Ground-state energy of a 3:1 mixture of point ions with Z = 1 and 2 in 2 dimensions

Classical point ions of the species P and Q, with charges Z = 1 and 2, fill a plane in the proportions 3:1. The pair energy is Z_i Z_j/r. A rigid background of charge density −1 neutralizes them, so a formula unit takes the area 5. Bound E₀, the infimum of the energy per formula unit P₃Q over all periodic arrangements, with any cell.

Bounds are rounded outwards (lower ones down, upper ones up). Gaps and other differences come from the printed bounds.

Write 1/r = ∫ exp(−τr²) dτ/√(πτ). Each Gaussian is nonnegative and so is its transform, so it contributes at least the larger of 0 and ½[5π/τ − 7], from the mean density and ΣZ² = 7, before the background removes the first term. They cross at τ = (5/7)π. Integrating gives Onsager's smearing bound, E₀ ≥ −2 × 7 × √(5/7) ≥ −11.833.

Neutral crystals can coexist as thick slabs, and their energies add. The table gives Ewald energies per particle. It has the pure crystals and the best compounds tried (overall or for this composition), whose free parameters are tuned within a range.
formula | structure type | if unmixed | change | value, at most
P | triangular | – | – | −1.960515
Q | triangular | – | – | −5.545176
PQ₂ | double rows (b/a = 4.32) | −4.350289 | 0.0026 | −4.347690
P₂Q | centred honeycomb | −3.155402 | −0.0011 | −3.156513
P₂Q | double rows (b/a = 2) | −3.155402 | −0.00011 | −3.155513
P₃Q | centred kagome | −2.856680 | 0.0072 | −2.849500
P₄Q | squares in squares | −2.677447 | −0.00063 | −2.678081
The lowest combination with the right composition is P + P₂Q, with E ≤ −11.4300. Here P₂Q is p6mm with a = 2.149, Q at (0, 0), P at (1/3, 2/3).

More generally, replace each pair energy by a smooth h_ij(r) that is no larger. If the matrix of Fourier transforms ĥ_ij(k) is positive semidefinite, the sum of h over all pairs and self-pairs is a sum of squares over k, so keeping k = 0 alone gives E₀ ≥ [Σ n_i n_j ∫(h_ij − v_ij)/5 − Σ n_i h_ii(0)]/2, where n = 3, 1 and v_ij is the true pair energy. A semidefinite program takes h_ij as a Gaussian-smoothed pair energy plus a polynomial in r² times a Gaussian, and interval arithmetic verifies it. Its dual is the relaxed optimum, a set of neighbour shells (uncertified, and counted only above 0.02 neighbours) that no crystal need have. The table has the nearest shell of each kind of pair. Gaps are relative to the size of the upper bound.
method | P around P | Q around P | Q around Q | lower bound | gap | seconds (per Gaussian width)
Gaussians | – | – | – | −11.833 | 3.5% | –
degree 3 | 4.36 at 1.10 | 2.29 at 1.35 | – | −11.4724 | 0.37% | 0.6
degree 7 | 3.23 at 1.09 | 2.42 at 1.29 | 6.04 at 2.39 | −11.4519 | 0.19% | 0.7
degree 15 | 3.2 at 1.09 | 2.41 at 1.29 | 5.04 at 2.36 | −11.4507 | 0.18% | 1.5
degree 25 | 3.2 at 1.09 | 2.4 at 1.29 | 4.15 at 2.34 | −11.4506 | 0.18% | 2.7
So −11.4506 ≤ E₀ ≤ −11.4300. For comparison, P has 6 P around P at 1.07; P₂Q has 3 P around P at 1.24, 3 Q around P at 1.24 and 6 Q around Q at 2.15.

Do the species mix? For one species with Z = 1 at density 1, the same method proves an energy ε of at least −1.9605158 per particle. By scaling, a fully separated state, whatever its crystals, has E ≥ Σ n Z^(3/2) ε ≥ −11.4268, and the pure crystals above give E ≤ −11.4267. The combination above is lower, so mixing saves between 0.0032 and 0.0239 per formula unit.